Ground-state bootstrap of a soft mode with two components

On the whole of ℝ², with ħ = 1, H = ½(p_x² + p_y²) + V and
  V = 0.25(x² + y²) − 0.1(x² + y²)² + 0.25x²y² + 0.25(x² + y²)³ + 0.5(x³ − 3xy²) + x².
Bound the ground energy E₀ on both sides.

Bounds, including derived ones, are rounded outwards (lower ones down, upper ones up). Widths and growth factors come from the printed numbers, and keep two significant digits.

Expanded, V = 0.25x⁶ + 0.75x⁴y² + 0.75x²y⁴ + 0.25y⁶ − 0.1x⁴ + 0.05x²y² − 0.1y⁴ + 0.5x³ − 1.5xy² + 1.25x² + 0.25y². The ground state is invariant under y → −y. The partial derivatives of V are
  V_x = 1.5x⁵ + 3x³y² + 1.5xy⁴ − 0.4x³ + 0.1xy² + 1.5x² − 1.5y² + 2.5x
  V_y = 1.5x⁴y + 3x²y³ + 1.5y⁵ + 0.1x²y − 0.4y³ − 3xy + 0.5y
Stationarity, ⟨[H, O]⟩ = 0, gives
  O = xp_x: ⟨p_x²⟩ = 1.5⟨x⁶⟩ + 3⟨x⁴y²⟩ + 1.5⟨x²y⁴⟩ − 0.4⟨x⁴⟩ + 0.1⟨x²y²⟩ + 1.5⟨x³⟩ − 1.5⟨xy²⟩ + 2.5⟨x²⟩
  O = yp_y: ⟨p_y²⟩ = 1.5⟨x⁴y²⟩ + 3⟨x²y⁴⟩ + 1.5⟨y⁶⟩ + 0.1⟨x²y²⟩ − 0.4⟨y⁴⟩ − 3⟨xy²⟩ + 0.5⟨y²⟩
  O = p_x: 1.5⟨x⁵⟩ + 3⟨x³y²⟩ + 1.5⟨xy⁴⟩ − 0.4⟨x³⟩ + 0.1⟨xy²⟩ + 1.5⟨x²⟩ − 1.5⟨y²⟩ + 2.5⟨x⟩ = 0
So E₀ = ⟨ε⟩, with ε = x⁶ + 3x⁴y² + 3x²y⁴ + y⁶ − 0.3x⁴ + 0.15x²y² − 0.3y⁴ + 1.25x³ − 3.75xy² + 2.5x² + 0.5y².

Every state has ⟨O†O⟩ ≥ 0, and the ground state also has ⟨O†[H, O]⟩ ≥ 0, as O cannot lower its energy. For O = ∂_x + W, with a polynomial W, these are ⟨P⟩ ≥ 0 and ⟨N⟩ ≥ 0, where
  P = xV_x + W² − W_x, N = ½V_xx − 2WV_x + 0.5|∇W|², and likewise in the other variables.

From below:
  O = ∂_x − 0.02 + 1.8x + 0.27x² − 0.32y² + 0.2x³ + 0.22xy²: P₁ = 1.54x⁶ + 3.088x⁴y² + 1.5484x²y⁴ + 0.108x⁵ − 0.0092x³y² − 0.1408xy⁴ + 0.3929x⁴ + 0.7192x²y² + 0.1024y⁴ + 2.464x³ − 2.6608xy² + 5.1292x² − 0.2072y² − 0.612x − 1.7996
  O = ∂_y + y − 0.55xy + 0.48x²y + 0.35y³: P₂ = 1.7304x⁴y² + 3.336x²y⁴ + 1.6225y⁶ − 0.528x³y² − 0.385xy⁴ + 1.3625x²y² + 0.3y⁴ − 4.1xy² − 0.48x² + 0.45y² + 0.55x − 1
  ε − 0.486P₁ − 0.51P₂ − 0.005V_x = 0.25156x⁶ + 0.616728x⁴y² + 0.5461176x²y⁴ + 0.172525y⁶ − 0.059988x⁵ + 0.2587512x³y² + 0.2572788xy⁴ − 0.4909494x⁴ − 0.8944062x²y² − 0.5027664y⁴ + 0.054496x³ − 0.3663512xy² + 0.2445088x² + 0.3786992y² + 0.004432x + 1.3846056
This equals 1.382 + Σ vᵀGv, where the positive pivots of G's Gaussian elimination show that it is a sum of squares:
  v = (xy², x³, y², x², x, 1), G = [0.1377176, 0.173314, 0.0242394, −0.02063, −0.1716, −0.001719; 0.173314, 0.25156, 0.0292056, −0.029994, −0.2477, −0.002207; 0.0242394, 0.0292056, 0.0062336, −0.0034181, −0.0288566, −0.0004504; −0.02063, −0.029994, −0.0034181, 0.0044506, 0.029455, 0.0000455; −0.1716, −0.2477, −0.0288566, 0.029455, 0.2444178, 0.002216; −0.001719, −0.002207, −0.0004504, 0.0000455, 0.002216, 0.0026056], pivots ≈ 0.14, 0.033, 0.0019, 8.7×10⁻⁴, 4.6×10⁻⁴, 0.0025
  v = (y³, x²y, xy, y), G = [0.172525, 0.2042, 0.1044, −0.2545; 0.2042, 0.2701, 0.1208, −0.3085; 0.1044, 0.1208, 0.07263, −0.1526; −0.2545, −0.3085, −0.1526, 0.3796], pivots ≈ 0.17, 0.028, 0.0092, 0.0023
Hence E₀ ≥ 1.382.

From above:
  O = ∂_x + 3.2x + 0.2y² − 0.3xy²: N₃ = 0.9x⁶y² + 1.8x⁴y⁴ + 0.9x²y⁶ − 0.6x⁵y² − 1.2x³y⁴ − 0.6xy⁶ − 9.6x⁶ − 19.44x⁴y² − 9.54x²y⁴ + 1.06x³y² − 0.94xy⁴ + 6.31x⁴ + 4.94x²y² + 1.395y⁴ − 9.6x³ + 8.36xy² − 16.6x² − 0.83y² + 1.5x + 6.37
  O = ∂_y + 2.9y − 0.2xy + 0.3x²y: N₄ = −0.9x⁶y² − 1.8x⁴y⁴ − 0.9x²y⁶ + 0.6x⁵y² + 1.2x³y⁴ + 0.6xy⁶ − 8.76x⁴y² − 17.16x²y⁴ − 8.7y⁶ + 1.84x³y² − 0.16xy⁴ + 0.795x⁴ + 2.6x²y² + 6.07y⁴ − 0.06x³ + 17.48xy² + 0.94x² − 3.48y² − 2.08x + 4.455
  −ε − 0.16N₃ − 0.16N₄ − 0.08V_x = 0.536x⁶ + 1.512x⁴y² + 1.272x²y⁴ + 0.392y⁶ − 0.12x⁵ − 0.704x³y² + 0.056xy⁴ − 0.8368x⁴ − 1.3564x²y² − 0.8944y⁴ + 0.3276x³ − 0.3924xy² − 0.1144x² + 0.3096y² − 0.1072x − 1.732
This equals −2.3 + Σ vᵀGv:
  v = (x³, y², x², x, 1), G = [0.536, −0.017, −0.06, −0.526, 0.173; −0.017, 0.5276, 0.3028, −0.1122, −0.5052; −0.06, 0.3028, 0.2152, −0.0092, −0.334; −0.526, −0.1122, −0.0092, 0.5536, −0.0536; 0.173, −0.5052, −0.334, −0.0536, 0.568], pivots ≈ 0.54, 0.53, 0.037, 0.0051, 0.014
  v = (y³, x²y, xy, y), G = [0.392, 0.636, 0.028, −0.711; 0.636, 1.512, −0.335, −1.16; 0.028, −0.335, 0.358, −0.084; −0.711, −1.16, −0.084, 1.32], pivots ≈ 0.39, 0.48, 0.055, 0.0034
Hence E₀ ≤ 2.3.

Give weight 1 to x and y and weight 3 to each momentum. Both conditions, for all O up to a total weight, and stationarity, for products of two such O, form a semidefinite program in the moments. Its least and greatest ⟨H⟩ bound E₀, and its duals are checked exactly. The width between the bounds is relative to the zero-point energy, E₀ − min V ≈ 1.46.

constraints | free moments | lower | upper | width | seconds
⟨V⟩ with position moments only | 15 | −0.0001 | none | — | 0.02
weight 3, without ⟨O†[H, O]⟩ ≥ 0 | 14 | 1.390 | none | — | 0.03
weight 3 (12 operators) | 19 | 1.390 | 1.92 | 0.36 | 0.06
weight 4 (21 operators) | 34 | 1.441 | 1.491 | 0.034 | 0.1
weight 5 (33 operators) | 52 | 1.46056 | 1.4637 | 0.0022 | 0.3
weight 6 (51 operators) | 70 | 1.461369 | 1.461490 | 8.3×10⁻⁵ | 1
weight 7 (75 operators) | 97 | 1.46139707 | 1.46139732 | 1.7×10⁻⁷ | 3

Trial states give E₀ ≤ 1.483 (Hartree product) and E₀ ≤ 1.46139714 (44 oscillator states a variable). The bootstrap's upper bound passes the first at weight 5.

With constraints left out at weight 5, each bound's distance from the opposite end of the best interval, [1.46139707, 1.46139714], grows by the factor in brackets:

restriction | lower | upper
momenta appear in no product | 1.4546 (×8.1) | 1.83 (×160)
no O above weight 3 mixes variables | 1.444 (×21) | 1.60 (×60)
⟨O†O⟩ only without momenta | 0.95 (×610) | 1.65 (×82)
⟨O†[H, O]⟩ ≥ 0 only to weight 4, stationarity kept | 1.46046 (×1.1) | 1.475 (×5.9)
no O of weight 5 acts on y | 1.445 (×20) | 1.485 (×10)

The same constraints bound other means. The further columns are uncertified.

mean of | certified at weight 5 | a loose optimum at weight 3, without ⟨O†[H, O]⟩ ≥ 0 | Hartree product state
x | [0.0200, 0.0219] | 0.027 | 0.033
x² | [0.2468, 0.2479] | 0.26 | 0.24
y² | [0.3265, 0.3298] | 0.35 | 0.32
x²y² | [0.07437, 0.07506] | 0.089 | 0.076
x⁴ | [0.1718, 0.1734] | 0.20 | 0.16
p_x² | [1.0414, 1.0440] | 1.00 | 1.06

The covariance of x² and y² is in [−0.0074, −0.0055], so they are anticorrelated. O = y + 0.15xy − 0.07x²y − 0.08y³ has zero mean, ⟨O[H, O]⟩ ≤ 0.4232 and ⟨O²⟩ ≥ 0.2816, so E₁ − E₀ ≤ 1.503 (diagonalization gives 1.496). The variance of y is at least 0.326, so the dipole sum rule makes its polarizability at least 4 × 0.326² ≥ 0.425.